Gap of a valence-bond solid of spins 3 and 2

An infinite chain repeats the sites A, B, C, of spins 3, 2, 3. H = Σhᵢ has P(4) + P(5) on AB, P(4) + P(5) on BC and P(3) + P(4) + P(5) + P(6) on CA, where P(J) projects two neighbours on total spin J. Bound the bulk gap Δ.

All bounds are rounded outwards (lower ones down, upper ones up). The percentage width comes from the printed bounds, as does the percentage after “at least”, which is rounded down.

The ground state Ω has n = 2, 2, 4 spin-½ singlets on AB, BC, CA, which caps J at 3, 3, 2, and is unique by the AKLT argument. With x = Sᵢ·Sᵢ₊₁:
AB, BC: J = 1, 2, 3, 4, 5 has x = −8, −6, −3, 1, 6, so h = −(x + 8)(x + 6)(x + 3)(x − 7)/1512
CA: J = 0, 1, 2, 3, 4, 5, 6 has x = −12, −11, −9, −6, −2, 3, 9, so h = −(x + 12)(x + 11)(x + 9)(5x³ − 56x² + 102x − 72)/340200

Upper bounds. The single mode ΣuᵢSᵢᶻΩ is orthogonal to Ω. Sᵢᶻ raises a bond's total spin J by at most 1, so the bond costs K|uᵢ − uᵢ₊₁|², with K the product of the top J's probability, the mean squared matrix element and the first penalty. Correlations are ⟨SᵢᶻSⱼᶻ⟩ = (Sᵢ+1)(Sⱼ+1)/3 times −n/(n+2) for each bond between.
bond | J: probability | squared element | K | −n/(n+2)
AB | 1: 9/25, 2: 2/5, 3: 6/25 | 3 → 4: 25/28 | 3/14 | −1/2
BC | 1: 9/25, 2: 2/5, 3: 6/25 | 3 → 4: 25/28 | 3/14 | −1/2
CA | 0: 5/21, 1: 10/21, 2: 2/7 | 2 → 3: 2 | 4/7 | −2/3
For uᵢ = (−1)ⁱ a cell has energy 4 and squared norm 216/5, so Δ ≤ 5/54. Multiplying uᵢ by 1, 2, 1 on A, B, C changes these to 43/7 and 344/5, so Δ ≤ 5/56. Optimizing a plane wave that alters Ω's matrix-product tensors on 1, 2 sites (28, 150 parameters, 0.1 s) gives Δ ≤ 5/56, 0.0623 at a phase per cell of π. On 1 site, waves with Sᶻ = 0, 1, 2 give 5/56, 5/56, 0.274.

On three sites the penalized spins of the two bonds overlap by 6j symbols. The lowest sectors of h₁ + h₂ with several states in which both bonds can be penalized:
sites | total spin | bond spins | overlaps | least nonzero level
ABC | 3 | 4,5 × 4,5 | [[1/2,1/7], [1/7,1/42]] | (588E² − 868E + 275)(588E² − 1484E + 891) = 0, E = (31 − 2√34)/42
ABC | 4 | 4,5 × 4,5 | [[9/14,√39/21], [√39/21,1/14]] | (588E² − 756E + 143)(588E² − 1596E + 983) = 0, E = (27 − 10√3)/42
ABC | 5 | 4,5 × 4,5 | [[17/28,1/2], [1/2,1/6]] | (168E² − 206E + 13)(168E² − 466E + 273) = 0, E = 0.06674
ABC | 6 | 4,5 × 4,5 | [[1/4,√2/2], [√2/2,1/3]] | 7/12
BCA | 1 | 4 × 3 | [[1/√14]] | 14E² − 28E + 13 = 0, E = (14 − √14)/14
BCA | 2 | 4,5 × 3,4 | [[2√105/35,√55/35], [√1155/210,√5/70]] | 4116E⁴ − 16464E³ + 22988E² − 13048E + 2409 = 0, E = 0.3563
BCA | 3 | 4,5 × 3,4,5 | [[√77/14,1/2,1/7], [√77/21,1/7,1/42]] | (E − 1)(57624E⁴ − 230496E³ + 296254E² − 131516E + 9075) = 0, E = 0.08382
BCA | 4 | 4,5 × 3,4,5,6 | [[√1155/210,69√55/770,4√105/105,√(13/2310)], [√5005/105,3√2145/385,√455/210,1/√6930]] | (E − 1)²(E − 2)(1764E² − 3528E + 1375) = 0, E = (42 − √389)/42
CAB has the same least levels as BCA.
Over all sectors, listed or not, the nonzero levels are at least 0.0667 on ABC; 0.0838 on BCA and CAB. As H² ≥ Σ(hᵢ + hᵢ₊₁)² − Σhᵢ², and h² is at most its largest weight times h, H² ≥ γH holds with γ, set by AB, equal to 0.0838 + 0.0667 − 1, which is not positive.

Lower bounds. Let εₘ be the least nonzero level of m consecutive terms with open ends. Terms more than 1 apart commute, so their products are ≥ 0, and ‖h‖ ≤ 1. Squaring the block and adding its translates, as Knabe did, then gives Δ ≥ (mεₘ − 1)/(m − 1), which no length below makes positive. More flexibly, a semidefinite program makes Σᵢⱼhᵢhⱼ/(m − |i − j|) − γΣhᵢ/m + Y⊗1 − 1⊗Y ≥ 0 on the block, where Y acts on the excited states of m − 1 terms, within each total spin. Over all translates Y cancels and only distant products are missing, so H² ≥ γH and Δ ≥ γ.
m | largest matrix | εₘ ≥ | its total spin and sites | unknowns in Y | γ | seconds
2 | 5 | 0.0667 | 5, ABC | 8 | fails (≈ −0.84) | 0.08
3 | 27 | 0.0689 | 2, ABCA | 179 | fails (≈ −0.083) | 0.6
4 | 150 | 0.0680 | 4, ABCAB | 4742 | 0.0434 | 32

What mattered at m = 4. Each version of that inequality is limited by a worst block state (uncertified), whose products at distance 0, 1, … add up to about the best γ, in units of its energy. With Y = 0 it has 16, 34, 34, 16% of its energy on successive terms (averaged over degenerate states), whereas Y forces equal shares, on average over where the block starts.
version | % of its energy in the leading parts of h | products by distance | γ
Y = 0 | CA(3): 28, AB(4): 27, BC(4): 27, CA(4): 8, the rest: 10 | 1.000, −1.351, 0.181, 0.004 | none
no products beyond distance 1 | AB(4): 25, BC(4): 25, CA(3): 24, CA(4): 11, the rest: 15 | 1.000, −1.305 | none
full | CA(3): 29, AB(4): 28, BC(4): 28, CA(4): 6, the rest: 9 | 1.0000, −1.1416, 0.1792, 0.0058 | 0.0434

So 0.0434 ≤ Δ ≤ 0.0623, a width of 30% of the upper bound. The bound from the best explicit u above is too high by at least 43%.